Weighted Anderson clusters for the spin-(½, 1) Heisenberg dimerized J₁–J₂ chain

Each cell n ∈ ℤ has spins aₙ and bₙ of lengths ½ and 1 (ħ = 1), and

H = Σₙ [aₙ·bₙ + 0.75 bₙ·aₙ₊₁ − 1.5 (aₙ·aₙ₊₁ + bₙ·bₙ₊₁)].

Bound the ground-state energy per cell, e, by sharing each coupling among its copies in a finite cluster, equally and then optimally.

Gaps and percentage ranges come from the printed, rounded bounds, and the ranges are rounded outwards (lower ends down, upper ends up).

If the translates of K add up to H, then e is at least K's lowest level. All bounds are verified and rounded outwards. On the consecutive sites a₁, b₁, a₂, b₂ (written a₁…b₂), equal shares give

K = (1/2) (a₁·b₁ + a₂·b₂) + (3/4) b₁·a₂ − (3/2) (a₁·a₂ + b₁·b₂).

For total spin 1, with a₁ + b₁ and a₁ + b₁ + a₂ of lengths (½, 0), (½, 1), (3/2, 1) or (3/2, 2), the matrix is [[−13/8, 5√2/4, −1, 0], [5√2/4, 5/8, √2, −√10/4], [−1, √2, 13/8, 3√5/8], [0, −√10/4, 3√5/8, 17/8]]. The sectors of K begin at (35 − √969)/16 ≈ 0.242 for total spin 0 (2 multiplets), −3.206 for 1 (4), −2.438 for 2 (3) and −1 for 3 (1). So e ≥ −3.206.

The lowest multiplet has ⟨a₁·b₁⟩ = −0.81 and ⟨a₂·b₂⟩ = −0.73. To first order, moving part of a positive coupling to a copy with a higher mean raises the level. Optimizing and rounding gives

K = a₂·b₂ + 0.75 b₁·a₂ − 1.5 a₁·a₂ − 1.5 b₁·b₂.

For total spin 1, with a₁ + b₁ and a₁ + b₁ + a₂ of lengths (½, 0), (½, 1), (3/2, 1) or (3/2, 2), the matrix is [[−9/8, 3√2/2, −1, 0], [3√2/2, 7/8, √2, −√10/4], [−1, √2, 3/2, √5/2], [0, −√10/4, √5/2, 3/2]]. The sectors of K begin at (35 − √969)/16 ≈ 0.242 for total spin 0, −3.191 for 1, −2.793 for 2 and −1 for 3. So e ≥ −3.191. This cluster's −3.190 in the table below uses the shares before rounding.

Matrix-product states of bond dimension χ give e ≤ −2.941 (χ = 2), −2.996 (χ = 4) and −3.004 (χ = 8 to 48). For 9 of the 15 clusters tried, picked by their results, the table has the lower bound with equal shares, that level's total spin, and the bound with optimized shares. A gap is the distance to −3.004 as a fraction of |e| ≈ 3.004.

cluster | spins | states | equal shares | total spin | gap | optimized | gap | time
a₁…b₂ | 4 | 36 | −3.206 | 1 | 6.7% | −3.190 | 6.2% | 0.01 s
b₁…b₃ | 5 | 108 | −3.092 | 2 | 2.9% | −3.088 | 2.8% | 0.04 s
a₁…b₃ | 6 | 216 | −3.112 | 3/2 | 3.6% | −3.088 | 2.8% | 0.08 s
b₁…b₄ | 7 | 648 | −3.062 | 5/2 | 1.9% | −3.054 | 1.7% | 0.2 s
a₁…b₄ | 8 | 1296 | −3.077 | 2 | 2.4% | −3.052 | 1.6% | 0.5 s
a₁…a₅ | 9 | 2592 | −3.091 | 3/2 | 2.9% | −3.051 | 1.6% | 1 s
b₁…b₅ | 9 | 3888 | −3.047 | 3 | 1.4% | −3.037 | 1.1% | 2 s
a₁…b₅ | 10 | 7776 | −3.060 | 5/2 | 1.9% | −3.035 | 1.0% | 3 s
a₁…a₆ | 11 | 15552 | −3.071 | 2 | 2.2% | −3.034 | 1.0% | 12 s

So −3.034 ≤ e ≤ −3.004. The lower bound comes from the row a₁…a₆, whose shares are listed below. The cluster a₁…a₅, which cuts b₀·a₁, a₀·a₁, b₀·b₁ on the left and a₅·b₅, a₅·a₆, b₄·b₅ on the right, leaves an optimized gap of 0.047, which is 1.4 times the 0.033 of b₁…b₅, which cuts a₁·b₁, a₁·a₂, b₀·b₁ on the left and b₅·a₆, a₅·a₆, b₅·b₆ on the right. On a₁…a₅ optimizing gains 0.040. With the rest kept equal, reweighting aₙ·bₙ alone recovers 34% of the unrounded gain; bₙ·aₙ₊₁ alone, 34%; aₙ·aₙ₊₁ and bₙ·bₙ₊₁ alone, 22% (separate gains need not add up).

On a₁…a₆, the rounded shares below, listed from left to right, prove e ≥ −3.034. At the optimum, some state of the lowest level gives all copies of a term one mean. The means are uncertified.

term | copies' means at equal shares | new shares | common mean at the optimum | trial state
aₙ·bₙ | −0.84, −0.71, −0.70, −0.71, −0.75 | 0.05, 0.16, 0.36, 0.36, 0.07 | −0.714 | −0.710
bₙ·aₙ₊₁ | −0.70, −0.66, −0.66, −0.67, −0.81 | 0.11, 0.3, 0.21, 0.09, 0.04 | −0.669 | −0.660
aₙ·aₙ₊₁ | 0.24, 0.23, 0.23, 0.23, 0.25 | 0.11, −0.56, −1.03, −0.1, 0.08 | 0.237 | 0.233
bₙ·bₙ₊₁ | 0.96, 0.96, 0.96, 0.97 | −0.32, −0.3, −0.42, −0.46 | 0.975 | 0.966

The classical energy is −2.75, so fluctuations deepen it by 9.2 to 10.4%. Linear spin-wave theory gives −2.9800, above [−3.034, −3.004].

With coupling J on aₙ·aₙ₊₁ and bₙ·bₙ₊₁, the cluster a₁…b₂ has these rounded best shares. The upper bounds use χ ≤ 16.

J | equal-share bound | shares of aₙ·bₙ | e ≥ | e ≤
−0.375 | −1.828 | 1/12, 11/12 | −1.787 | −1.688
−0.75 | −2.281 | 0, 1 | −2.256 | −2.116
−2.25 | −4.138 | 0, 1 | −4.128 | −3.911
−3 | −5.073 | 0, 1 | −5.065 | −4.827